From DQ towards DQG, one inequality at a time: F₂⁺ at 1.5 Å, (9e, 6o)

The bond is stretched from 1.28 to 1.5 Å. H is the Coulomb Hamiltonian of 9 electrons in the 6 natural orbitals of a ²B₂g CASSCF/cc-pVDZ solution, with 4 inner orbitals (2 ag, 2 b₁u) kept full. This finite model is defined by its integrals in double precision, and its lower bounds say nothing about the continuum.

Orbitals (D2h labels; main atomic weights):
1 (b₂u): π; F 2p 99%
2 (b₃g): π*; F 2p 100%
3 (b₃u): π; F 2p 100%
4 (ag): σ; F 2p 99%
5 (b₂g): π*; F 2p 100%
6 (b₁u): σ*; F 2p 95%

The determinant Φ with occupations |222210⟩ and unpaired spins up lies at −198.0410 hartree. E is H's lowest doublet eigenvalue, in millihartree (mEh) from there, and −E will be called the correlation energy. Starting from the DQ lower bound, how much does each short violated inequality of type G buy?

Energy bounds are rounded outwards (lower ones down, upper ones up). The gaps and percentages that follow come from the printed numbers.

⟨H⟩ is linear in the one- and two-electron density matrices (the moments), so its minimum under conditions that every state obeys is a lower bound, here certified in interval arithmetic. The minimizing moments are called the optimum. With annihilators a, occupations n = a†a and their total N, ⟨B†B⟩ ≥ 0 for any linear combination B of monomials aa (D), a†a† (Q) or a†a (G). With S_z = S = 1/2, the sum rules are ⟨X(N↑ − 5)⟩ = ⟨X(N↓ − 4)⟩ = ⟨XS₊⟩ = 0 for X = 1 or a†a.

Full CI (9 ²B₂g functions) gives a state Ψ with the leading weights |222210⟩ 0.874, |221121⟩ 0.079, |222012⟩ 0.040, |202212⟩ 0.0028, |220212⟩ 0.0021, |111222⟩ 0.0012 and occupations 1.998, 1.993, 1.916, 1.841, 1.080, 0.172. Another doublet lies only about 3.3 mEh higher, so an optimum may resemble a mixture of states more than Ψ. Ψ proves E ≤ −177.4 and is numerically exact, so a lower bound's gap to that is its own slack. DQ gives E ≥ −485.9, a gap of 174% of the correlation energy, and DQG gives E ≥ −199.9 (13%, in 0.07 s). Each step below finds a few monomials that expose a violation in the last optimum, imposes the condition on all their combinations (a small block of its matrix), and minimizes again. Progress is given as a share of the way from DQ to DQG. Moments are uncertified, and those of the DQ optimum include the occupations 1.981, 1.942, 1.762, 1.489, 1.308, 0.519.

Step 1. The optimum violates G on orbitals 3 [π], 4 [σ], 5 [π*] and 6 [σ*]. Take B₁ = a†₆↑a₄↑, B₂ = a†₅↓a₃↓ and B₃ = a†₄↓a₆↓.
rounded mean of | Ψ | DQ
B₁†B₁ = n₄↑(1−n₆↑) = n₄↑ − n₄↑n₆↑ | 0.900 | 0.737
B₂†B₂ = n₃↓(1−n₅↓) = n₃↓ − n₃↓n₅↓ | 0.918 | 0.691
B₃†B₃ = (1−n₄↓)n₆↓ = n₆↓ − n₄↓n₆↓ | 0.066 | 0.256
B₁†B₂ = a†₄↑a₆↑a†₅↓a₃↓ = −a†₄↑a†₅↓a₆↑a₃↓ | −0.032 | 0.000
B₁†B₃ = a†₄↑a₆↑a†₄↓a₆↓ = a†₄↑a†₄↓a₆↓a₆↑ | −0.188 | −0.436
B₂†B₃ = a†₃↓a₅↓a†₄↓a₆↓ = a†₃↓a†₄↓a₆↓a₅↓ | 0.150 | 0.406
For B = B₁ − B₂ + 2B₃, the last column gives ⟨B†B⟩ = 0.737 + 0.691 + 4×0.256 − 2×0.000 − 4×0.436 − 4×0.406 = −0.916, against 0.794 in Ψ. Then E ≥ −484.7, up by 1.2, and 0.4% of the way.

Step 2. The optimum violates G on orbitals 1 [π], 2 [π*], 4 [σ] and 6 [σ*]. Take B₁ = a†₂↓a₁↓, B₂ = a†₄↓a₆↓ and B₃ = a†₄↑a₆↑.
rounded mean of | Ψ | after step 1
B₁†B₁ = n₁↓(1−n₂↓) = n₁↓ − n₁↓n₂↓ | 0.003 | 0.736
B₂†B₂ = (1−n₄↓)n₆↓ = n₆↓ − n₄↓n₆↓ | 0.066 | 0.258
B₃†B₃ = (1−n₄↑)n₆↑ = n₆↑ − n₄↑n₆↑ | 0.090 | 0.256
B₁†B₂ = a†₁↓a₂↓a†₄↓a₆↓ = a†₁↓a†₄↓a₆↓a₂↓ | 0.000 | 0.434
B₁†B₃ = a†₁↓a₂↓a†₄↑a₆↑ = a†₁↓a†₄↑a₆↑a₂↓ | 0.000 | 0.433
B₂†B₃ = a†₆↓a₄↓a†₄↑a₆↑ = −a†₄↑a†₆↓a₆↑a₄↓ | 0.036 | 0.000
For B = B₁ − B₂ − B₃, the last column gives ⟨B†B⟩ = 0.736 + 0.258 + 0.256 − 2×0.434 − 2×0.433 + 2×0.000 = −0.484, against 0.231 in Ψ. Then E ≥ −474.9, up by 9.8, and 3.8% of the way.

Step 3. The optimum violates G on orbitals 3 [π], 4 [σ], 5 [π*] and 6 [σ*]. Take B₁ = a†₆↑a₄↑, B₂ = a†₄↓a₆↓ and B₃ = a†₃↓a₅↓.
rounded mean of | Ψ | after step 2
B₁†B₁ = n₄↑(1−n₆↑) = n₄↑ − n₄↑n₆↑ | 0.900 | 0.675
B₂†B₂ = (1−n₄↓)n₆↓ = n₆↓ − n₄↓n₆↓ | 0.066 | 0.265
B₃†B₃ = (1−n₃↓)n₅↓ = n₅↓ − n₃↓n₅↓ | 0.076 | 0.137
B₁†B₂ = a†₄↑a₆↑a†₄↓a₆↓ = a†₄↑a†₄↓a₆↓a₆↑ | −0.188 | −0.360
B₁†B₃ = a†₄↑a₆↑a†₃↓a₅↓ = a†₃↓a†₄↑a₆↑a₅↓ | 0.207 | 0.215
B₂†B₃ = a†₆↓a₄↓a†₃↓a₅↓ = −a†₃↓a†₆↓a₅↓a₄↓ | −0.045 | 0.050
For B = B₁ + B₂ − B₃, the last column gives ⟨B†B⟩ = 0.675 + 0.265 + 0.137 − 2×0.360 − 2×0.215 − 2×0.050 = −0.173, against 0.342 in Ψ. Then E ≥ −472.5, up by 2.4, and 4.7% of the way.

Step 4. The optimum violates G on orbitals 2 [π*] and 6 [σ*]. For B = a†₂↑a₆↓, B†B = (1−n₂↑)n₆↓ = n₆↓ − n₂↑n₆↓ has the mean 0.003 in Ψ, but −0.053 in that optimum. Then E ≥ −472.2, up by 0.3, and 4.8% of the way.

Step 5. The optimum violates G on orbitals 5 [π*] and 6 [σ*]. For B = a†₅↑a₆↓, B†B = (1−n₅↑)n₆↓ = n₆↓ − n₅↑n₆↓ has the rounded mean 0.000 in Ψ, but −0.050 in that optimum. Then E ≥ −472.1, up by 0.1, and 4.8% of the way.

Step 6. The optimum violates G on orbitals 1 [π], 2 [π*], 4 [σ] and 6 [σ*]. Take B₁ = a†₆↓a₄↓, B₂ = a†₄↑a₆↑ and B₃ = a†₁↓a₂↓.
rounded mean of | Ψ | after step 5
B₁†B₁ = n₄↓(1−n₆↓) = n₄↓ − n₄↓n₆↓ | 0.924 | 0.729
B₂†B₂ = (1−n₄↑)n₆↑ = n₆↑ − n₄↑n₆↑ | 0.090 | 0.232
B₃†B₃ = (1−n₁↓)n₂↓ = n₂↓ − n₁↓n₂↓ | 0.001 | 0.217
B₁†B₂ = a†₄↓a₆↓a†₄↑a₆↑ = a†₄↑a†₄↓a₆↓a₆↑ | −0.188 | −0.358
B₁†B₃ = a†₄↓a₆↓a†₁↓a₂↓ = a†₁↓a†₄↓a₆↓a₂↓ | 0.000 | 0.257
B₂†B₃ = a†₆↑a₄↑a†₁↓a₂↓ = a†₁↓a†₆↑a₄↑a₂↓ | 0.000 | 0.066
For B = B₁ + B₂ − B₃, the last column gives ⟨B†B⟩ = 0.729 + 0.232 + 0.217 − 2×0.358 − 2×0.257 − 2×0.066 = −0.184, against 0.639 in Ψ. Then E ≥ −470.3, up by 1.8, and 5.5% of the way.

Step 7. The optimum violates G on orbitals 1 [π], 2 [π*], 4 [σ] and 6 [σ*]. Take B₁ = a†₁↑a₄↓ and B₂ = a†₂↑a₆↓.
rounded mean of | Ψ | after step 6
B₁†B₁ = (1−n₁↑)n₄↓ = n₄↓ − n₁↑n₄↓ | 0.001 | 0.018
B₂†B₂ = (1−n₂↑)n₆↓ = n₆↓ − n₂↑n₆↓ | 0.003 | 0.000
B₁†B₂ = a†₄↓a₁↑a†₂↑a₆↓ = −a†₂↑a†₄↓a₆↓a₁↑ | 0.000 | −0.052
In the last column B₂ has a mean square of about zero, which by Cauchy–Schwarz leaves no room for such a cross term. For B = B₁ + B₂, ⟨B†B⟩ = 0.018 + 0.000 − 2×0.052 = −0.086, against 0.004 in Ψ. Then E ≥ −469.9, up by 0.4, and 5.6% of the way.

Step 8. The optimum violates G on orbitals 3 [π], 4 [σ], 5 [π*] and 6 [σ*]. Take B₁ = a†₃↑a₄↓ and B₂ = a†₅↑a₆↓.
rounded mean of | Ψ | after step 7
B₁†B₁ = (1−n₃↑)n₄↓ = n₄↓ − n₃↑n₄↓ | 0.002 | 0.022
B₂†B₂ = (1−n₅↑)n₆↓ = n₆↓ − n₅↑n₆↓ | 0.000 | 0.000
B₁†B₂ = a†₄↓a₃↑a†₅↑a₆↓ = a†₄↓a†₅↑a₆↓a₃↑ | 0.000 | −0.070
In the last column B₂ has a mean square of about zero, which by Cauchy–Schwarz leaves no room for such a cross term. For B = B₁ + B₂, ⟨B†B⟩ = 0.022 + 0.000 − 2×0.070 = −0.118, against 0.002 in Ψ. Then E ≥ −465.9, up by 4.0, and 7.0% of the way.

Step 9. The optimum violates G on orbitals 2 [π*] and 6 [σ*]. Take B₁ = a†₆↑a₂↓ and B₂ = a†₂↑a₆↓.
rounded mean of | Ψ | after step 8
B₁†B₁ = n₂↓(1−n₆↑) = n₂↓ − n₂↓n₆↑ | 0.900 | 0.259
B₂†B₂ = (1−n₂↑)n₆↓ = n₆↓ − n₂↑n₆↓ | 0.003 | 0.001
B₁†B₂ = a†₂↓a₆↑a†₂↑a₆↓ = −a†₂↑a†₂↓a₆↓a₆↑ | 0.050 | 0.168
In the last column the cross term's size exceeds the Cauchy–Schwarz limit √(0.259×0.001) = 0.016. For B = B₁ − 2B₂, ⟨B†B⟩ = 0.259 + 4×0.001 − 4×0.168 = −0.409, against 0.712 in Ψ. Then E ≥ −465.1, up by 0.8, and 7.3% of the way.

Step 10. The optimum violates G on orbitals 5 [π*] and 6 [σ*]. Take B₁ = a†₆↑a₅↓ and B₂ = a†₅↑a₆↓.
rounded mean of | Ψ | after step 9
B₁†B₁ = n₅↓(1−n₆↑) = n₅↓ − n₅↓n₆↑ | 0.026 | 0.383
B₂†B₂ = (1−n₅↑)n₆↓ = n₆↓ − n₅↑n₆↓ | 0.000 | 0.004
B₁†B₂ = a†₅↓a₆↑a†₅↑a₆↓ = −a†₅↑a†₅↓a₆↓a₆↑ | 0.000 | 0.148
In the last column the cross term's size exceeds the Cauchy–Schwarz limit √(0.383×0.004) = 0.039. For B = B₁ − 2B₂, ⟨B†B⟩ = 0.383 + 4×0.004 − 4×0.148 = −0.193, against 0.026 in Ψ. Then E ≥ −464.8, up by 0.3, and 7.4% of the way.

Some later steps, taken in the same way:
step | type | the block's lowest eigenvalue | E ≥ | of the way | gap over −E
15 | G | −0.018 | −459.3 | 9.3% | 159%
20 | G | −0.0068 | −457.7 | 9.9% | 158%
26 | G | −0.00025 | −457.7 | 9.9% | 158%

At step 10, withdrawing the block of step 1, 2, 3, 4, 5, 6, 7, 8, 9 or 10 would cost 5.4, 1.1, 1.9, under 0.1, under 0.1, 5.4, 4.8, 4.5, 0.7 or 0.3 mEh. After step 26 the search finds nothing more to add. After step 26, the whole matrix still has an eigenvalue of −0.26 in G.